Magnetization steps of spins 1/2 on a polyhedron of 3 triangles, 3 quadrilaterals, 3 pentagons and 1 hexagon

All 13 sites have spin s = 1/2. H = Σ J Sᵢ·Sⱼ over 21 bonds:
J = 1 on the path 1–2–…–13, 1–3, 1–10, 2–13, 3–6, 4–9, 5–8, 7–12, 7–13, 9–11
Bound the lowest energy E(S) of each total spin. With M the total Sᶻ, which M are provably the ground state's in H − hM?

Bounds on E(S) are rounded outwards (lower ones down, upper ones up), and the largest ε is rounded up. Gaps, steps and percentages come from the printed numbers.

The polarized state has E(13/2) = 21×0.25 = 5.25. A magnon Σ uᵢS⁻ᵢ lowers this by ε if εuᵢ = Σⱼ J sⱼ(uᵢ − uⱼ). Here Σⱼ J sⱼ is 1.5 on {1,2,4,5,6,8,10,11,12,13} and 2 on {3,7,9}, which leads to ε(ε − 5/2)(ε³ − (11/2)ε² + (17/2)ε − 13/4)(ε⁴ − (13/2)ε³ + (59/4)ε² − (109/8)ε + 67/16)² = 0. The largest ε is the top root of ε³ − (11/2)ε² + (17/2)ε − 13/4, just under 3.0888. Magnons are bosons whose hard cores and SᶻSᶻ repulsion (J > 0) only raise the energy, so E(13/2 − k) ≥ 5.25 − 3.0888k, and ε is the saturation field.

For S = 3/2, split H − M into solvable pieces, whose minima add up to a lower bound. S(A) sums the spins on the sites A, and a ⊗ b → c gives the sizes of two spins and of their sum. M′ is a piece's own M:
  S₁·S₁₀ − M′ is least at 1/2 ⊗ 1/2 → 0: −3/4 − 1×0 = −3/4; likewise S₂·S₁₃ and S₁₁·S₁₂
  (1/3) S₄·S(3,9) − (1/3)M′ is least at 1/2 ⊗ 1 → 1/2: (1/3)×(−1) − (1/3)×(1/2) = −1/2; likewise S₆·S(3,7) and S₈·S(7,9)
  (1/3) S₄·S(3,5,9) is least at 1/2 ⊗ 3/2 → 1: (1/3)×(−5/4) = −5/12; likewise S₆·S(3,5,7) and S₈·S(5,7,9)
  (1/2) S(1,2,3)² is least at spin 1/2: (1/2)×(3/4) = 3/8; likewise S(7,12,13)² and S(9,10,11)²
  (1/3) S(3,5)·S(4,6) − (1/3)M′ is least at 1 ⊗ 1 → 0: (1/3)×(−2) − (1/3)×0 = −2/3; likewise S(4,8)·S(5,9) and S(5,7)·S(6,8)
Bonds in several pieces get their full J: 3×1/3 = 1 on 3–4, 4–5 (and bonds equivalent by symmetry). The pieces' fields total 1 on 1, 2, 10, 11, 12, 13; 3×1/3 = 1 on 3…9. Subtract the squares' s(s+1) terms, 27/8. The sum is −3×3/4 − 3×1/2 − 3×5/12 + 3×3/8 − 3×2/3 − 27/8 = −37/4, so at M = S, E(S) ≥ −37/4 + S.

A moment bound minimizes ⟨H⟩ requiring only ⟨O†O⟩ ≥ 0 for spin polynomials O of a given degree (at degree 3, scalars and vectors on connected sites), and that S² acts as S(S+1) in the moments used. From degree 2 it also uses two facts about a sector's lowest state: ⟨[H, Sᵢ·Sⱼ×Sₖ]⟩ = 0, and ⟨[O, [H, O]]⟩ ≥ 0 for O = Σ c Sᵢ·Sⱼ. At S = 3/2 the sizes are 17 (<0.1 s), 397 (0.5 s) and 1427 (2 s) moments. Certified bounds on E(S), with the pieces retuned for each S:
S | multiplets | magnons ≥ | pieces ≥ | degree 1 ≥ | degree 2 ≥ | degree 3 ≥ | trial ≤
11/2 | 12 | 2.161 | 1.916 | −4.314 | 2.159 | 2.161 | 2.162
9/2 | 65 | −0.928 | −1.417 | −6.658 | −0.649 | −0.523 | −0.502
7/2 | 208 | −4.017 | −4.125 | −8.574 | −3.002 | −2.832 | −2.706
5/2 | 429 | −7.106 | −6.375 | −10.063 | −4.803 | −4.668 | −4.473
3/2 | 572 | −10.194 | −7.750 | −11.126 | −6.033 | −5.918 | −5.821
1/2 | 429 | −13.283 | −8.250 | −11.751 | −6.703 | −6.596 | −6.558

Relative to the spectrum's width, about 5.25 + 6.558 = 11.808, the worst gaps to the trial energies are 57% for magnons (at S = 1/2), 16% for pieces (at S = 3/2), 55% for degree 1 (at S = 11/2), 2.8% for degree 2 (at S = 5/2) and 1.7% for degree 3 (at S = 5/2).

M = S is lowest wherever its trial energy − hS is below the lower bound − hS′ of every other spin S′. That proves these steps below saturation:
  M = 1/2 between h = 0 and −5.918 + 6.558 = 0.64
  M = 3/2 between h = −5.821 + 6.596 = 0.775 and −4.668 + 5.821 = 1.153
  M = 5/2 between h = −4.473 + 5.918 = 1.445 and −2.832 + 4.473 = 1.641
  M = 7/2 between h = −2.706 + 4.668 = 1.962 and −0.523 + 2.706 = 2.183
  M = 9/2 between h = −0.502 + 2.832 = 2.33 and 2.161 + 0.502 = 2.663
  M = 11/2 between h = 2.162 + 0.523 = 2.685 and 5.25 − 2.162 = 3.088
The widest of these, at 1/13 of the full M, spans 21% of the saturation field.